Which of P, Q, G, T1 and T2 are needed: 7 electrons in 7 orbitals of C₃⁺ as a chain with spacing 1.35 Å and an angle of 75°

C₃⁺, as a chain with spacing 1.35 Å and an angle of 75°. It lies in the yz plane. We keep 7 electrons in 7 localized ROHF/cc-pVDZ orbitals of the doublet, and freeze the other 10. Filled in the mean field: 1 = sp(C3), 2 = σ(C1–C2–C3), 3 = πx(C1–C2–C3). Half filled: 4 = sp(C1). Empty: 5 = π*(C1–C2), 6 = π*(C2–C3), 7 = πx*(C1–C2).

H = Σ h_pq E_pq + ½ Σ (pq|rs)(E_pq E_rs − δ_qr E_ps), where E_pq = a_p†a_q + b_p†b_q, and a and b annihilate up and down electrons. Our bounds are for this finite model, defined by these rounded integrals, with h_pq = h_qp, (pq|rs) = (qp|rs) = (rs|pq) and all others zero. Repulsion integrals under 15 were replaced by their mean field. All energies are in millihartree.
h11 = −2998, h22 = −3158, h33 = −3120, h44 = −2905, h55 = −2801, h66 = −2812, h77 = −2742, h12 = 65, h14 = −15, h15 = 43, h16 = −105, h24 = 32, h25 = 37, h26 = 100, h37 = 3, h45 = −37, h46 = 38, h56 = −78
(11|11) = 627, (11|22) = 295, (11|33) = 335, (11|44) = 279, (11|55) = 285, (11|66) = 519, (11|77) = 275, (22|22) = 491, (22|33) = 414, (22|44) = 354, (22|55) = 430, (22|66) = 375, (22|77) = 434, (33|33) = 452, (33|44) = 388, (33|55) = 413, (33|66) = 384, (33|77) = 448, (44|44) = 616, (44|55) = 488, (44|66) = 317, (44|77) = 455, (55|55) = 518, (55|66) = 352, (55|77) = 460, (66|66) = 544, (66|77) = 343, (77|77) = 500
(14|14) = 26, (16|16) = 79, (23|23) = 32, (24|24) = 21, (25|25) = 103, (26|26) = 62, (27|27) = 39, (34|34) = 15, (37|37) = 116, (45|45) = 46, (47|47) = 38, (56|56) = 38, (57|57) = 23
(11|14) = −72, (11|15) = −29, (11|26) = −89, (11|45) = 24, (11|46) = −33, (11|56) = −36, (22|14) = 16, (22|16) = 18, (22|25) = 57, (22|26) = 51, (22|37) = −59, (22|46) = 15, (22|56) = 33, (33|16) = 20, (44|12) = −22, (44|14) = 55, (44|16) = 30, (44|24) = −32, (44|25) = −94, (44|37) = 97, (44|56) = −48, (55|12) = −17, (55|14) = 37, (55|16) = 33, (55|24) = −20, (55|25) = −51, (55|26) = 30, (55|37) = 46, (55|56) = −23, (66|14) = −36, (66|15) = −15, (66|26) = −64, (66|37) = −22, (66|45) = 21, (66|46) = −25, (66|56) = −24, (77|14) = 35, (77|16) = 23, (77|24) = −15, (77|25) = −15, (77|26) = 36
(12|16) = −28, (12|25) = 15, (14|26) = 19, (14|37) = 15, (23|27) = −26, (23|57) = −18, (24|25) = 15, (24|37) = −16, (25|26) = 38, (25|37) = −82, (25|56) = 52, (26|37) = −25, (26|46) = 19, (26|56) = 32, (27|67) = 16, (34|47) = 19, (37|56) = −42

We want the energy E of the lowest doublet to within 7. In which order should the standard conditions be added, and which make others redundant? The variational 2-RDM (two-electron reduced density matrix) lower bound, or bootstrap, is a semidefinite program. Its unknowns are the one- and two-body moments (expectation values), and it minimizes ⟨H⟩ under conditions that the true state meets. The moments that it finds, the minimizer, need not be those of any state. They can be taken real, and averaged over spin rotations and the changes of orbitals' signs that leave H unchanged. For an open shell, averaging over rotations makes the program smaller but the bound weaker. They obey the sum rules ⟨N⟩ = 7, ⟨E_pq N⟩ = 7⟨E_pq⟩ and ⟨S²⟩ = ¾. The usual conditions are ⟨O†O⟩ ≥ 0 for every O that removes two electrons (the P condition), adds two (Q) or moves one (G), and each splits into a singlet and a triplet block by the spin of O. We start with Q alone. We leave aside doublet T2, which is by far the largest block. At each step we try several further conditions, and keep the cheapest that meets the target, or else the cheapest that gains at least half as much as the best.

For orbital 1, say, α1 = a1†a1, β1 = b1†b1, α1′ = 1 − α1, n1 = E11, m1 = 2 − n1, q1 = n1 − 1, S1 is its spin, and z1, s1 and d1 project on zero, single and double occupation. A configuration lists the number of electrons in each orbital. The upper bound comes from a truncated configuration-interaction (CI) trial state, here CISDT (up to three electrons moved from 2221000), at −13866.641. Its main configurations, with their weights rounded down, are 2221000 92.2%, 2111101 1.6%, 2201002 1.2%, 2021200 1.1%, 0221020 0.90%, 2021110 0.68%. We build several such states with the help of full CI, which is affordable here, and pick one with a small error. Full CI also guides the search, by showing how much is left to gain. Numbers are computed in floating point unless they are called proved. Proved bounds are rounded outwards. Unproved energies and gains can be off by 1 in their last digit, as we round them so that they add up. Working uses the printed numbers, an expectation value given without working uses the unrounded moments, and a 0 may be a small number rounded.

Step 1. Q alone gives −15903.594, which leaves a gap of 2036.953. We show a few of the moments, rounded, in units of 10⁻³. We mostly pick ones that differ a lot from the trial state's, or that a test below depends on.
moment | meaning | trial state | minimizer
d6 | π*(C2–C3) doubly occupied | 13 | −1078
d7 | πx*(C1–C2) doubly occupied | 14 | −2009
n5n6 | electrons in π*(C1–C2) times electrons in π*(C2–C3) | 8 | −2670
n6n7 | electrons in π*(C2–C3) times electrons in πx*(C1–C2) | 3 | 6231
S6·S7 | spin correlation of π*(C2–C3) and πx*(C1–C2) | 0 | −2708
E65 | an electron from π*(C1–C2) to π*(C2–C3) | 28 | 1293
E73E65 | electrons from πx(C1–C2–C3) to πx*(C1–C2) and from π*(C1–C2) to π*(C2–C3) | 1 | 5177
Against the trial state, the minimizer changes the terms of H that move no electrons by −536.51. Among the others, it saves most on moving an electron from π*(C1–C2) to π*(C2–C3) (−674.39), then two electrons from πx(C1–C2–C3) and π*(C1–C2) to π*(C2–C3) and πx*(C1–C2) (−434.84), then two electrons from σ(C1–C2–C3) and πx(C1–C2–C3) to π*(C1–C2) and πx*(C1–C2) (−219.04).

To find the numbered tests, we scan thousands of simple inequalities at the minimizer, and pick a few that it breaks, favouring short ones with a large estimated gain.

(1) This tests a diagonal element of P on πx*(C1–C2), with u = a7b7.
⟨u†u⟩ = ⟨α7β7⟩ = ⟨d7⟩ = −2009, which is impossible. The trial state gives 14.5.

(2) An odd number of electrons in σ(C1–C2–C3), π*(C2–C3) and πx*(C1–C2) leaves a net spin. With Y = m2 + n6 − n7 − 1 and T = S2 + S6 + S7, Y + 2Tz is odd, so its square is at least 1, and averaging over rotations gives 3Y² + 4T² ≥ 3.
⟨Y²⟩ = ⟨1 − m2 − n6 + 3 n7 + 2 z2 + 2 d6 + 2 d7 + 2 m2n6 − 2 m2n7 − 2 n6n7⟩ = 1000 − 96 − (−78) + 3(−1009) + 2(0) + 2(−1078) + 2(−2009) + 2(193) − 2(93) − 2(6231) = −20481
⟨T²⟩ = ⟨¾ s2 + ¾ s6 + ¾ s7 + 2 S2·S6 + 2 S2·S7 + 2 S6·S7⟩ = ¾(96) + ¾(2078) + ¾(3009) + 2(0) + 2(−25) + 2(−2708) ≈ −1579
⟨3Y² + 4T² − 3⟩ = 3(−20481) + 4(−1579) − 3000 = −70759, which is impossible. The trial state gives 678.

Erdahl's T1 condition is ⟨O†O + OO†⟩ ≥ 0 for any sum O of products of three annihilators. The three-body terms cancel. T2 is like T1, but for products of a creator followed by two annihilators. Doublet or quartet limits O to that spin.
A condition's cost is its number of Lagrange multipliers: one for an equation or inequality, and r(r + 1)/2 for each spin block with r rows, which makes 3724 for P, Q and G. Its least eigenvalue is that of its matrix at the current minimizer, in the moments' units, with a row for each distinct product of operators. Its gain is the rise in the bound when we add it and solve again.
condition | cost | least eigenvalue | gain
singlet P | 406 | −2151 | 958.068
triplet P | 231 | −813 | 931.242
singlet G | 1225 | −7651 | 1920.740
triplet G | 1225 | −3738 | 1211.498
doublet T1 | 6328 | −2325 | 1703.974
quartet T1 | 630 | −815 | 970.333
quartet T2 | 10878 | −3833 | 1664.113
We keep quartet T1, and the gap falls to 1066.620.

Step 2.
moment | meaning | trial state | minimizer
d6 | π*(C2–C3) doubly occupied | 13 | −1042
n6n7 | electrons in π*(C2–C3) times electrons in πx*(C1–C2) | 3 | 2276
S6·S7 | spin correlation of π*(C2–C3) and πx*(C1–C2) | 0 | −1897
E65 | an electron from π*(C1–C2) to π*(C2–C3) | 28 | 825
E65² | a pair from π*(C1–C2) to π*(C2–C3) | 12 | −366

(3) This tests the amplitude for moving a pair from π*(C1–C2) to π*(C2–C3) with the T1 operators u = a1a6b6 and v = a1a5b5, writing (u,v) for ⟨u†v + vu†⟩.
(u,u) = ⟨α1α6β6 + α1′α6′β6′⟩ = ⟨½ m1 + d6 − ½ m1n6⟩ = ½(226) + (−1042) − ½(34) = −946, which is already impossible
(v,v) = ⟨α1α5β5 + α1′α5′β5′⟩ = ⟨½ m1 + d5 − ½ m1n5⟩ = ½(226) + 58 − ½(−160) = 251
(u,v) = ⟨a6†b6†b5a5⟩ = ⟨½ E65²⟩ = ½(−366) = −183
For O = 4u + v, (O,O) = 16(−946) + 251 + 8(−183) = −16349, which is impossible. The trial state gives 139.

(4) An odd number of electrons in sp(C3) and πx*(C1–C2) leaves a net spin. With Y = m1 − 2 n6 + n7 − 1 and T = S1 + S7, Y + 2Tz is odd, so 3Y² + 4T² ≥ 3.
⟨Y²⟩ = ⟨1 − m1 + 8 n6 − n7 + 2 z1 + 8 d6 + 2 d7 − 4 m1n6 + 2 m1n7 − 4 n6n7⟩ = 1000 − 226 + 8(−103) − 348 + 2(1) + 8(−1042) + 2(−651) − 4(34) + 2(210) − 4(2276) = −18854
⟨T²⟩ = ⟨¾ s1 + ¾ s7 + 2 S1·S7⟩ = ¾(225) + ¾(1651) + 2(52) = 1511
⟨3Y² + 4T² − 3⟩ = 3(−18854) + 4(1511) − 3000 = −53518, which is impossible. The trial state gives 697.

condition | cost | least eigenvalue | gain
singlet P | 406 | −1551 | 669.224
triplet P | 231 | −214 | 157.302
singlet G | 1225 | −2707 | 1022.835
triplet G | 1225 | −1680 | 580.887
doublet T1 | 6328 | −1276 | 738.563
quartet T2 | 10878 | −1979 | 694.221
We keep singlet P, and the gap falls to 397.396.

Step 3.
moment | meaning | trial state | minimizer
m1 | holes in sp(C3) | 24 | 699
n6 | electrons in π*(C2–C3) | 37 | 698
m1n6 | holes in sp(C3) times electrons in π*(C2–C3) | 40 | 1112
q4n6 | excess electrons in sp(C1) times electrons in π*(C2–C3) | 2 | 400
E65 | an electron from π*(C1–C2) to π*(C2–C3) | 28 | 366

(5) This tests the amplitude for moving an electron from sp(C3) to sp(C1) with the T1 operators u = a1b1a6 and v = b1a4a6.
(u,u) = ⟨α1β1α6 + α1′β1′α6′⟩ = ⟨½ n6 + z1 − ½ m1n6⟩ = ½(698) + 38 − ½(1112) = −169, which is already impossible
(v,v) = ⟨β1α4α6 + β1′α4′α6′⟩ = ⟨¼ m1 + ¼ n6 − ¼ m1q4 − ¼ m1n6 + ¼ q4n6 − ⅓ S1·S4 − ⅓ S1·S6 + ⅓ S4·S6⟩ = ¼(699) + ¼(698) − ¼(21) − ¼(1112) + ¼(400) − ⅓(−101) − ⅓(27) + ⅓(−308) = 88
(u,v) = ⟨a4†a1β1′ − a4†a1α6⟩ = ⟨½ E41m1 − ⅙ E41n6 + ⅙ E61E46⟩ = ½(−128) − ⅙(205) + ⅙(−237) ≈ −138
For O = 2u + v, (O,O) = 4(−169) + 88 + 4(−138) = −1140, which is impossible. The trial state gives 34.

(6) An orbital that is empty or doubly occupied acts as a spin ½ (Anderson's pseudospin), which adding a pair flips. W = ¼[(n4 − 1)(n6 − 1) + (E46² + E64²)] is a product of the pseudospins of sp(C1) and π*(C2–C3). It is ¼ or −¾ if neither is singly occupied, and otherwise 0. So W ≤ ¼(1 − s4).
⟨¼(1 − s4) − W⟩ = ⟨¼ + ¼ q4 − ¼ s4 − ¼ q4n6 − ½ E64²⟩ = 250 + ¼(−24) − ¼(951) − ¼(400) − ½(11) ≈ −99, which is impossible. The trial state gives 1.7.

condition | cost | least eigenvalue | gain
triplet P | 231 | −116 | 22.487
singlet G | 1225 | −729 | 367.752
triplet G | 1225 | −248 | 47.940
doublet T1 | 6328 | −382 | 252.001
quartet T2 | 10878 | −408 | 218.606
The last addition has cut the gain of triplet G from 580.887 to 47.940. We keep singlet G, and the gap falls to 29.644.

Step 4.
moment | meaning | trial state | minimizer
d7 | πx*(C1–C2) doubly occupied | 14 | 42
m1 | holes in sp(C3) | 24 | 75
s4 | sp(C1) singly occupied | 994 | 946
m2n5 | holes in σ(C1–C2–C3) times electrons in π*(C1–C2) | 81 | 164
E65 | an electron from π*(C1–C2) to π*(C2–C3) | 28 | 69
Against the trial state, the minimizer changes the terms of H that move no electrons by +64.75. Among the others, it saves most on moving an electron from π*(C1–C2) to π*(C2–C3) (−15.25), then a pair from πx(C1–C2–C3) to πx*(C1–C2) (−13.97), then a pair from σ(C1–C2–C3) to π*(C1–C2) (−8.21).

(7) This tests the spins and occupations of σ(C1–C2–C3), sp(C1) and π*(C1–C2) with the T1 operators u = a2b4a5, v = a2a4b5 and w = b2a4a5.
(u,u) = ⟨α2β4α5 + α2′β4′α5′⟩ = ⟨¼ m2 + ¼ n5 − ¼ m2q4 − ¼ m2n5 + ¼ q4n5 − ⅓ S2·S4 + ⅓ S2·S5 − ⅓ S4·S5⟩ = −11, which is already impossible
(v,v) = ⟨α2α4β5 + α2′α4′β5′⟩ = ⟨¼ m2 + ¼ n5 − ¼ m2q4 − ¼ m2n5 + ¼ q4n5 + ⅓ S2·S4 − ⅓ S2·S5 − ⅓ S4·S5⟩ = 9
(w,w) = ⟨β2α4α5 + β2′α4′α5′⟩ = ⟨¼ m2 + ¼ n5 − ¼ m2q4 − ¼ m2n5 + ¼ q4n5 − ⅓ S2·S4 − ⅓ S2·S5 + ⅓ S4·S5⟩ = 11
(u,v) = ⟨−a4†b5†b4a5⟩ = ⟨⅔ S4·S5⟩ = 12
(u,w) = ⟨−a2†b4†b2a4⟩ = ⟨⅔ S2·S4⟩ = 10
(v,w) = ⟨−a2†b5†b2a5⟩ = ⟨⅔ S2·S5⟩ = −9
For O = 2u − v − w, (O,O) = 4(−11) + 9 + 11 − 4(12) − 4(10) + 2(−9) = −130, which is impossible. The trial state gives 28.3.

(8) W = 2 S3·S7 + S4·S7 vanishes unless πx*(C1–C2) has an unpaired electron. If only orbital 3 has one too, W ≥ −3/2, and if only 4 has, W ≥ −¾. If both have, W is ¾ in the quartet and −¾ ± ½√3 in the doublets. So, rounding down, W ≥ −(13/8) s7.
⟨(13/8) s7 + 2 S3·S7 + S4·S7⟩ = (13/8)(−12) + 2(−24) + (−11) = −78.5, which is impossible. The trial state gives 13.3.

condition | cost | least eigenvalue | gain
triplet P | 231 | −9.8 | 1.828
triplet G | 1225 | −21 | 6.721
doublet T1 | 6328 | −37 | 14.229
quartet T2 | 10878 | −38 | 13.785
We keep doublet T1, and the gap falls to 15.415.

Step 5.
moment | meaning | trial state | minimizer
m3 | holes in πx(C1–C2–C3) | 54 | 104
n6 | electrons in π*(C2–C3) | 37 | 84
E65 | an electron from π*(C1–C2) to π*(C2–C3) | 28 | 72
E73² | a pair from πx(C1–C2–C3) to πx*(C1–C2) | −218 | −276
E65n7 | an electron from π*(C1–C2) to π*(C2–C3), times electrons in πx*(C1–C2) | 6 | 31

(9) This tests the amplitude for moving a pair from πx(C1–C2–C3) to πx*(C1–C2) with the G operators u = b3†a7, v = b7†a3 and w = b4†a4.
⟨u†u⟩ = ⟨β3′α7⟩ = ⟨¼ m3n7 + ⅓ S3·S7⟩ = ¼(93) + ⅓(−24) = 15.25
⟨v†v⟩ = ⟨α3β7′⟩ = ⟨1 − ½ m3 − ½ n7 + ¼ m3n7 + ⅓ S3·S7⟩ = 1000 − ½(104) − ½(61) + ¼(93) + ⅓(−24) ≈ 933
⟨w†w⟩ = ⟨α4β4′⟩ = ⟨½ s4⟩ = ½(975) = 487.5
⟨u†v⟩ = ⟨−a7†b7†b3a3⟩ = ⟨−½ E73²⟩ = −½(−276) = 138
⟨u†w⟩ = ⟨−a7†b4†b3a4⟩ = ⟨−⅙ E73 − ⅙ E73q4 − ⅓ E43E74⟩ = −⅙(−18) − ⅙(−7) − ⅓(−164) ≈ 59
⟨v†w⟩ = ⟨−a4†b7†b4a3⟩ = ⟨−⅙ E73 − ⅙ E73q4 − ⅓ E43E74⟩ = −⅙(−18) − ⅙(−7) − ⅓(−164) ≈ 59
For O = 14u − 2v − w, ⟨O†O⟩ = 196(15.25) + 4(933) + 487.5 − 56(138) − 28(59) + 4(59) = −1935.5, which is impossible. The trial state gives 406.

(10) This tests the amplitude for moving an electron from π*(C1–C2) to π*(C2–C3) with the P operators u = a5a7 and v = a6a7.
⟨u†u⟩ = ⟨α5α7⟩ = ⟨¼ n5n7 + ⅓ S5·S7⟩ = ¼(2) + ⅓(−8) ≈ −2.2, which is already impossible
⟨v†v⟩ = ⟨α6α7⟩ = ⟨¼ n6n7 + ⅓ S6·S7⟩ = ¼(9) + ⅓(−4) ≈ 0.9
⟨u†v⟩ = ⟨a6†a5α7⟩ = ⟨⅙ E65n7 − ⅙ E75E67⟩ = ⅙(31) − ⅙(−23) = 9
For O = u − v, ⟨O†O⟩ = −2.2 + 0.9 − 2(9) = −19.3, which is impossible. The trial state gives 2.2.

condition | cost | least eigenvalue | gain
triplet P | 231 | −12 | 1.373
triplet G | 1225 | −11 | 2.976
quartet T2 | 10878 | −21 | 3.813
We keep triplet G, and the gap falls to 12.439.

We stop here, at our limit of five steps.

The bound falls short of the target.

T2′ extends T2 by letting each of its two squares add its own single annihilators, on any of the same orbitals, to O.
We are left with singlet Q, triplet Q, quartet T1, singlet P, singlet G, doublet T1 and triplet G, which cost 10451 and leave 12.439. For comparison, P, Q and G leave 25.673, and all nine blocks leave 11.011. Adding all of T2′ to those, at a cost of 74781, would leave 4.347.

For the member of the multiplet with Sz = S, which S₊ annihilates, instead of the average over rotations, P, Q and G alone would cost 10675 and leave an energy gap of 16.853.

For the conditions that we kept, the Lagrange multipliers write H as a constant plus terms with nonnegative expectation values (a sum-of-squares certificate, too long to print). Rounding them and the trial state, checking in exact arithmetic and rounding the result outwards proves −13879.080 ≤ E ≤ −13866.640.
Evaluating the certificate in the trial state shows where the remaining gap is, rounded so as to add up: 0.633 in singlet Q, 0.128 in triplet Q, 0.216 in quartet T1, 0.544 in singlet P, 5.566 in singlet G, 4.285 in doublet T1 and 1.067 in triplet G. Full CI gives −13869.277, so 2.636 of the gap is the trial state's own error.